Proving the ground-state spin of a seven-site cluster with 13 bonds as the repulsion varies

The seven sites have one orbital each, and the 13 bonds are 1–2–3–4–5, 6–7, 1–3, 1–4, 1–5, 1–6, 1–7, 2–4, 2–6 and 3–6. The Hamiltonian is H = −Σ tᵢⱼhᵢⱼ + U Σ nᵢ↑nᵢ↓, where hᵢⱼ = Σσ (c†ᵢσ cⱼσ + h.c.) hops along a bond. The hopping tᵢⱼ is 1.5 on 4–5 and 6–7, and 1 on the other bonds.

E(S) is the finite model's lowest energy with four electrons and total spin S. Which spin is lowest at each point of 12 ≤ U ≤ 24?

Lower bounds are rounded down, intervals where the spin is proved are rounded inwards, and those that contain a crossing outwards. Percentages come from the printed intervals.

The one-electron levels are −4.237, −1.500, −0.475, 1, 1.392, 1.500 and 2.320, so four free electrons close a shell below a gap of 1.025. Values on a grid prove nothing in between, but each E is a minimum of functions linear in U, and so is concave. It therefore lies above the chord through any two lower bounds, between their points, and below the straight line ⟨H(U)⟩ of any one trial state, whose slope is that state's number of doubly occupied sites. The lower bounds below come from verified Cholesky factorizations (the numbers of multiplets are 196 for S = 0 and 210 for S = 1; 0.2 s in all), and the lines from the lowest state at each point, rounded upwards.

U | E(0) ≥ | line above E(0) | E(1) ≥ | line above E(1) | other spins ≥
12 | −8.3539 | −9.4235 + 0.0892U | −8.2788 | −9.1516 + 0.0728U | −5.2122
16 | −8.0670 | −8.9895 + 0.0577U | −8.0408 | −8.8174 + 0.0486U | −5.2122
19 | −7.9163 | −8.7463 + 0.0437U | −7.9131 | −8.6225 + 0.0374U | −5.2122
20 | −7.8745 | −8.6769 + 0.0402U | −7.8772 | −8.5659 + 0.0345U | −5.2122
24 | −7.7370 | −8.4436 + 0.0295U | −7.7584 | −8.3728 + 0.0257U | −5.2122

The lines above E(1) from U = 20 and 24 meet at U ≈ 21.943, at a height of −7.8089. The nearest rival chord, under E(0), is at −7.8077 there and clears both ends too, so S = 1 on that whole interval. Between U = 19 and 20, the chord under E(1) minus the line −8.7463 + 0.0437U above E(0) goes from 0.0029 to −0.0049, which gives S = 0 from 19 up to 19.37. Between U = 20 and 19, the chord under E(0) minus the line −8.5659 + 0.0345U above E(1) goes from 0.0014 to −0.0059, which gives S = 1 from 20 down to 19.81. The points were chosen one at a time, each near the middle of a long stretch that was still open. Using every interval's chords and the lines from its two ends, they decide this much:

point added | proved | share of the range left open
12 and 24 | S = 0 on (12, 13.62); S = 1 on (23.27, 24) | 80%
20 | S = 0 on (12, 13.9); S = 1 on (19.95, 24) | 50%
16 | S = 0 on (12, 17.51); S = 1 on (19.9, 24) | 20%
19 | S = 0 on (12, 19.37); S = 1 on (19.81, 24) | 3.7%

The singlet and the triplet cross somewhere in 19.37 ≤ U ≤ 19.81. At U = 20 their lines' slopes are 0.0402 and 0.0345, so raising U favours the triplet.